Traces of powers of H for six Pauli strings on four qubits

Each site has a spin ½ with Pauli matrices X, Y, Z, and a string is a product of these. From symmetries and four moments of the spectrum, bound the lowest eigenvalue E₀ of
  (a) H = X₁Z₄ + 2Y₁Z₄ − Z₂X₄ + 2Z₃X₄ − 2Y₃X₄ + Z₃Z₄
  (b) H = X₁Z₄ + 2Y₁Z₄ − 2Z₂X₄ + 2Z₃X₄ + Y₃X₄ + 2Z₃Z₄
  (c) H = 2X₁Z₄ + 2Y₁Z₄ − 2Z₂X₄ − 2Z₃X₄ − Y₃X₄ + 2Z₃Z₄

Bounds are rounded outwards (lower ones down, upper ones up). Percentages come from the rounded numbers as printed.

(a) Let τ be the trace divided by 16, which picks out the constant term. Then τ(H) = 0 and τ(H²) = 1 + 4 + 1 + 4 + 4 + 1 = 15. The commuting pairs give
  2(X₁Z₄)(Z₃Z₄) = 2X₁Z₃
  2(2Y₁Z₄)(Z₃Z₄) = 4Y₁Z₃
  2(−Z₂X₄)(2Z₃X₄) = −4Z₂Z₃
  2(−Z₂X₄)(−2Y₃X₄) = 4Z₂Y₃
  2(−2Y₃X₄)(Z₃Z₄) = −4X₃Y₄
so H² = 15 + 2X₁Z₃ + 4Y₁Z₃ − 4Z₂Z₃ + 4Z₂Y₃ − 4X₃Y₄. Pairing equal strings, τ(H³) = 0 and τ(H⁴) = 15² + 2² + 4² + 4² + 4² + 4² = 293.

By Samuelson's inequality, a value taken by a fraction w of a list is within √(variance·(1/w − 1)) of its mean. With w = 1/16, E₀ ≥ −√(15·15) = −15. But Z₂ and Z₁X₂X₃Y₄ commute with H and anticommute with each other, so every level is at least double. Then w = 1/8 and E₀ ≥ −√105 ≥ −10.2470.

The string Y₄ anticommutes with every term, so −E₀ is a level of equal multiplicity, and E₀² fills at least 1/4 of the spectrum of H². For H², the variance is τ(H⁴) − τ(H²)². Here the mean is 15 and the variance is 293 − 225 = 68. So E₀² ≤ 15 + √(68·3) = 15 + 2√51, and E₀ ≥ −5.4114.

The best mixed state proportional to (H − b)² has as its energy the lower root of τ(H²)x² − τ(H³)x − τ(H²)². From 15x² − 225 = 0, E₀ ≤ −√15 ≤ −3.8729. To do better, take these blocks side by side (unnormalized, with Z = 1 on ↑):
  2|↑⟩ + (1 + 2i)|↓⟩ on site 1, with ⟨X₁⟩ = 4/9, ⟨Y₁⟩ = 8/9
  |↓⟩ on site 2, with ⟨Z₂⟩ = −1
  3|↑↑⟩ − 7|↑↓⟩ − 2i|↓↑⟩ + i|↓↓⟩ on sites 3 and 4, with ⟨X₄⟩ = −46/63, ⟨Z₄⟩ = −37/63, ⟨Y₃X₄⟩ = 34/63, ⟨Z₃X₄⟩ = −38/63, ⟨Z₃Z₄⟩ = −43/63
A term's mean is the product of its parts' means in the blocks. This gives ⟨H⟩ = (4/9)·(−37/63) + 2·(8/9)·(−37/63) − (−1)·(−46/63) + 2·(−38/63) − 2·(34/63) − 43/63 = −2837/567 ≤ −5.0035.

Hence −5.4114 ≤ E₀ ≤ −5.0035, a gap of 8.2% of the trial energy's depth below the spectrum's mean (at 0). Numerically (uncertified) E₀ ≈ −5.0187, so the lower bound has 96% of the slack.

(b) Here τ(H²) = 1 + 4 + 4 + 4 + 1 + 4 = 18. The commuting pairs give
  2(X₁Z₄)(2Z₃Z₄) = 4X₁Z₃
  2(2Y₁Z₄)(2Z₃Z₄) = 8Y₁Z₃
  2(−2Z₂X₄)(2Z₃X₄) = −8Z₂Z₃
  2(−2Z₂X₄)(Y₃X₄) = −4Z₂Y₃
  2(Y₃X₄)(2Z₃Z₄) = 4X₃Y₄
so H² = 18 + 4X₁Z₃ + 8Y₁Z₃ − 8Z₂Z₃ − 4Z₂Y₃ + 4X₃Y₄. Pairing equal strings, τ(H³) = 0 and τ(H⁴) = 18² + 4² + 8² + 8² + 4² + 4² = 500.

With w = 1/16, E₀ ≥ −√(18·15) = −3√30 ≥ −16.4317. Again every level is at least double. Then w = 1/8 and E₀ ≥ −3√14 ≥ −11.2250.

The string Y₄ anticommutes with every term, so E₀² fills at least 1/4 of the spectrum of H². Here the mean is 18 and the variance is 500 − 324 = 176. So E₀² ≤ 18 + √(176·3) = 18 + 4√33, and E₀ ≥ −6.4015.

From 18x² − 324 = 0, E₀ ≤ −3√2 ≤ −4.2426. To do better, take these blocks side by side:
  2|↑⟩ + (−1 − 2i)|↓⟩ on site 1, with ⟨X₁⟩ = −4/9, ⟨Y₁⟩ = −8/9
  i|↑↑↓⟩ + 5|↑↓↑⟩ + 2|↑↓↓⟩ on sites 2, 3 and 4, with ⟨Z₄⟩ = ⟨Z₂X₄⟩ = 2/3, ⟨Y₃X₄⟩ = −1/3, ⟨Z₃X₄⟩ = −2/3, ⟨Z₃Z₄⟩ = −11/15
This gives ⟨H⟩ = (−4/9)·(2/3) + 2·(−8/9)·(2/3) − 2·(2/3) + 2·(−2/3) − 1/3 + 2·(−11/15) = −803/135 ≤ −5.9481.

Hence −6.4015 ≤ E₀ ≤ −5.9481, a gap of 7.6% of the trial energy's depth below the spectrum's mean (at 0). Numerically E₀ ≈ −5.9886, so the lower bound has 91% of the slack.

(c) Here τ(H²) = 4 + 4 + 4 + 4 + 1 + 4 = 21. The commuting pairs give
  2(2X₁Z₄)(2Z₃Z₄) = 8X₁Z₃
  2(2Y₁Z₄)(2Z₃Z₄) = 8Y₁Z₃
  2(−2Z₂X₄)(−2Z₃X₄) = 8Z₂Z₃
  2(−2Z₂X₄)(−Y₃X₄) = 4Z₂Y₃
  2(−Y₃X₄)(2Z₃Z₄) = −4X₃Y₄
so H² = 21 + 8X₁Z₃ + 8Y₁Z₃ + 8Z₂Z₃ + 4Z₂Y₃ − 4X₃Y₄. Pairing equal strings, τ(H³) = 0 and τ(H⁴) = 21² + 8² + 8² + 8² + 4² + 4² = 665.

With w = 1/16, E₀ ≥ −√(21·15) = −3√35 ≥ −17.7483. Again every level is at least double. Then w = 1/8 and E₀ ≥ −7√3 ≥ −12.1244.

The string Y₄ anticommutes with every term, so E₀² fills at least 1/4 of the spectrum of H². Here the mean is 21 and the variance is 665 − 441 = 224. So E₀² ≤ 21 + √(224·3) = 21 + 4√42, and E₀ ≥ −6.8501.

From 21x² − 441 = 0, E₀ ≤ −√21 ≤ −4.5825. To do better, take these blocks side by side:
  3|↑⟩ + (−2 − 2i)|↓⟩ on site 1, with ⟨X₁⟩ = ⟨Y₁⟩ = −12/17
  |↓⟩ on site 2, with ⟨Z₂⟩ = −1
  −i|↑↓⟩ + 6|↓↑⟩ − 2|↓↓⟩ on sites 3 and 4, with ⟨X₄⟩ = −24/41, ⟨Z₄⟩ = 31/41, ⟨Y₃X₄⟩ = 12/41, ⟨Z₃X₄⟩ = 24/41, ⟨Z₃Z₄⟩ = −33/41
This gives ⟨H⟩ = 2·(−12/17)·(31/41) + 2·(−12/17)·(31/41) − 2·(−1)·(−24/41) − 2·(24/41) − 12/41 + 2·(−33/41) = −4446/697 ≤ −6.3787.

Hence −6.8501 ≤ E₀ ≤ −6.3787, a gap of 7.4% of the trial energy's depth below the spectrum's mean (at 0). Numerically E₀ ≈ −6.4129, so the lower bound has 93% of the slack.